A strict-correlation bound on the ground state of four electrons hopping on 7 sites of a simple cubic lattice

A finite lattice model has four spin-½ electrons, at most two per site. The sites are A (0,0,0), B (0,1,0), C (1,1,0), D (0,0,1), E (0,1,1), F (0,2,1), G (0,3,1). The Coulomb pair energy 60/r is rounded to w = 60, 42, 35, 30, 27, 24, 20, 19 at squared distances r² = 1, 2, 3, 4, 5, 6, 9, 10. A pair on one site has w = 180. An attraction −w to each of C, F and G (−180 on the site itself) gives the rounded site energies v = A −88, B −129, C −239, D −85, E −132, F −275, G −264. With n_i counting the particles on site i, the Hamiltonian is Ĥ = T + Σ v_i n_i + W, where W is the total repulsion and T hops with amplitude −t = −20 along the bonds AB, AD, BC, BE, DE, EF, FG. E₀ is its lowest eigenvalue.

Bounds are rounded outwards (lower ones down, upper ones up). Gaps come from the printed numbers.

The pair energies are
    A   B   C   D   E   F   G
A 180  60  42  60  42  27  19
B     180  60  42  60  42  27
C         180  35  42  35  24
D             180  60  30  20
E                 180  60  30
F                     180  60
G                         180

Upper bounds. Without hopping, a best configuration (list of occupied sites) is ACFG, with repulsion 42 + 27 + 19 + 35 + 24 + 60 = 207 and site energy −866, so E₀ ≤ −659. A trial vector from diagonalizing 441 states of least |S_z| gives E₀ ≤ −723.54, with ⟨n⟩ = A 0.17, B 0.35, C 1.09, D 0.14, E 0.24, F 1.00, G 1.03 (rounding makes them total 4.02). Gaps are relative to the 64.54 that hopping gains.

Lower bounds. For any potential u, Ĥ = (T + Σ (v_i + u_i) n_i) + (W − Σ u_i n_i). The first part describes free fermions, and is at least the sum of its lowest filled levels, which are rounded down here. The second is classical, and is at least its minimum over the 161 configurations.
1. Take u = 0. The filled levels sum to −2·291.91 − 2·250.02 = −1083.86. The classical minimum is 199, at ACEG. So E₀ ≥ −884.86 (gap 250%).
2. Take u = −v, which leaves bare hopping. The filled levels sum to −2·45.53 − 2·23.72 = −138.50. The classical minimum is 207 − 866 = −659, at ACFG (tied with BCFG, CCFG, CDFG, CEFG, CFFG and CFGG). So E₀ ≥ −797.50 (gap 115%).
3. Take the mean field of the trial occupations, Σ_{j≠i} w_ij ⟨n_j⟩ + 90⟨n_i⟩, rounded and shifted: u = (6, 56, 60, 0, 54, 87, 61). The filled levels sum to −2·217.88 − 2·183.00 = −801.76. The classical minimum is 248 − 264 = −16, at BCFG. So E₀ ≥ −817.76 (gap 146%).
4. Maximize over u, which is Kohn–Sham theory with the strictly correlated functional, and round: u = (3, 44, 116, 0, 47, 141, 127). The filled levels sum to −2·158.93 − 2·136.63 = −591.12. The classical minimum is 207 − 387 = −180, at ACFG (tied with BCFG, CDFG and CEFG). So E₀ ≥ −771.12 (gap 74%).

Before u is rounded, mixtures of the free ground states and of the classical minima share one density, A 0.15, B 0.49, C 1.00, D 0.10, E 0.26, F 1.00, G 1.00 (uncertified). The determinant of the filled levels is itself a trial state, with energy at most −664.9. The gap of 47.58 has two sources: the trial vector lies 28.16 above step 4's sum of levels and 19.42 above its classical minimum. Eight of the vector's likeliest configurations are
configuration | repulsion W | Σu | W − Σu above its minimum | probability
BCFG | 60 + 42 + 27 + 35 + 24 + 60 = 248 | 428 | 0 | 0.290
CEFG | 42 + 35 + 24 + 60 + 30 + 60 = 251 | 431 | 0 | 0.195
ACFG | 42 + 27 + 19 + 35 + 24 + 60 = 207 | 387 | 0 | 0.145
CDFG | 35 + 35 + 24 + 30 + 20 + 60 = 204 | 384 | 0 | 0.122
CCFG | 180 + 35 + 24 + 35 + 24 + 60 = 358 | 500 | 38 | 0.094
CFFG | 35 + 35 + 24 + 180 + 60 + 60 = 394 | 525 | 49 | 0.031
BCGG | 60 + 27 + 27 + 24 + 24 + 180 = 342 | 414 | 108 | 0.016
CEGG | 42 + 24 + 24 + 30 + 30 + 180 = 330 | 417 | 93 | 0.014

Changing the hopping, with u optimized anew and each gap relative to that hopping's gain:
t | E₀ ≥, with u = 0 | E₀ ≥, best u | E₀ ≤ | gap
1 | −879.1 | −664.61 | −661.47 | 127%
3 | −879.2 | −675.82 | −666.63 | 120%
10 | −880.5 | −715.05 | −687.33 | 98%
20 | −884.9 | −771.12 | −723.54 | 74%
30 | −903.7 | −827.14 | −766.01 | 57%
100 | −1279.3 | −1234.83 | −1158.91 | 15%